A Landau-level droplet of nine spin-polarized fermions at L = 67 with second-level Coulomb repulsion: bounds from smaller clusters

Nine spin-polarized fermions in the plane are restricted to one Landau level, with orbitals of angular momentum 0, 1, 2, … and total angular momentum L = 67, which leaves 3,589 states. A pair of relative angular momentum m (odd) has the energy V_m = [(2m − 1)!!/(2m)!!] (8m − 3)(8m − 11)/[16(2m − 1)(2m − 3)], which is 1/r in the n = 1 level, scaled. Bound the least interaction energy E.

Bounds are rounded outwards (lower ones down, upper ones up), the certificate's constant down, and the first term of each S(x) up. Gaps come from the printed numbers.

The energy is Σ V_m n_m, where n_m ≥ 0 is the mean number of pairs with that m, so conditions on the n_m bound it from below. The m of the 36 pairs sum to 9/2 times the part of L that isn't in the centre of mass, so Σ m n_m ≤ 9·67/2 = 301.5, a mean m ≤ 67/8. The optimum, on the convex hull of V_m, is n₇ = 11.25 and n₉ = 24.75, with V₇ ≈ 0.2184 and V₉ ≈ 0.1913, so E ≥ 11.25·0.2184 + 24.75·0.1913 → 7.19.

The guiding-centre structure factor at wave number √x is a mean square. Averaged over directions, that says S(x) = 4.5 exp(x/2) + Σ n_m L_m(x) ≥ 0, with Laguerre's L_m. With the first term rounded up, that optimum has S(0.4) ≈ 5.5 + 11.25·(−0.458) + 24.75·(−0.492) ≈ −11.8. Imposing it at 19 points up to x = 5 gives 8.79, at n₁ ≈ 3.36, n₃ ≈ 1.77, n₅ ≈ 18.04, n₉ ≈ 0.460, n₁₁ ≈ 1.97 and n₁₇ ≈ 10.40 (rounded afterwards). The rounded certificate is V_m ≥ 0.4068 − 0.0161 m + 0.0774 L_m(0.4) + 0.081 L_m(0.5) + 0.00137 L_m(4) + 0.00121 L_m(5) for m = 1, 3, …, 67, so E ≥ 36·0.4068 − 0.0161·301.5 − 0.0774·5.5 − 0.081·5.78 − 0.00137·33.26 − 0.00121·54.83 ≥ 8.78. The unrounded certificate, which isn't printed, proves the stronger 8.79.

Clusters give another bound. Let e_k(M) be the least energy of k particles with angular momentum M. Any k of the nine have the same energy per pair as the whole, and a mean internal M ≤ 67(k − 1)/8, so the lower convex hull of e_k over all M ≤ 67 bounds that energy. Only M near the mean are listed, but the hull also takes in the others, bounded by diagonalization or by the hull for k − 1.
k = 3, mean M ≤ 67/4: for M = 12 to 21, e₃ ≥ 0.7437, 0.7437, 0.7316, 0.6518, 0.6518, 0.6419, 0.5885, 0.5885, 0.5809, 0.5409. The hull rests on M = 15 and 18, so E ≥ (36/3)·[(5/12)·0.6518 + (7/12)·0.5885] ≥ 7.37.
k = 4, mean M ≤ 201/8: for M = 21 to 30, e₄ ≥ 1.5102, 1.4134, 1.4134, 1.388, 1.3693, 1.2803, 1.2803, 1.2626, 1.2495, 1.1779. The hull rests on M = 22 and 26, so E ≥ (36/6)·[(7/32)·1.4134 + (25/32)·1.2803] ≥ 7.85.

From above, the best single configuration, in the orbitals 0, 4, 6, 7, 8, 9, 10, 11, 12, has n₁, n₃, …, n₁₅ ≈ 5.40, 5.90, 5.40, 3.56, 2.53, 2.85, 2.93, 2.58 and, from all its unrounded n_m, E ≤ 9.28. Diagonalization gives 4.77, 5.45, 5.83, 4.10, 3.15, 2.88, 2.65, 2.36 and E ≤ 9.09.
bound | largest matrix | E ≥ | gap/9.09 | time
pairs | 1 | 7.19 | 21% | –
pairs and S(x) | 1 | 8.79 | 3.3% | 40 ms
k = 3 | 37 | 7.37 | 19% | 9 ms
k = 4 | 297 | 7.85 | 14% | 90 ms

For L = 64 to 69, the best of these methods, rerun at each L, put E in [9.00, 9.28], [8.93, 9.21], [8.86, 9.14], [8.79, 9.09], [8.72, 9.01], [8.65, 8.96].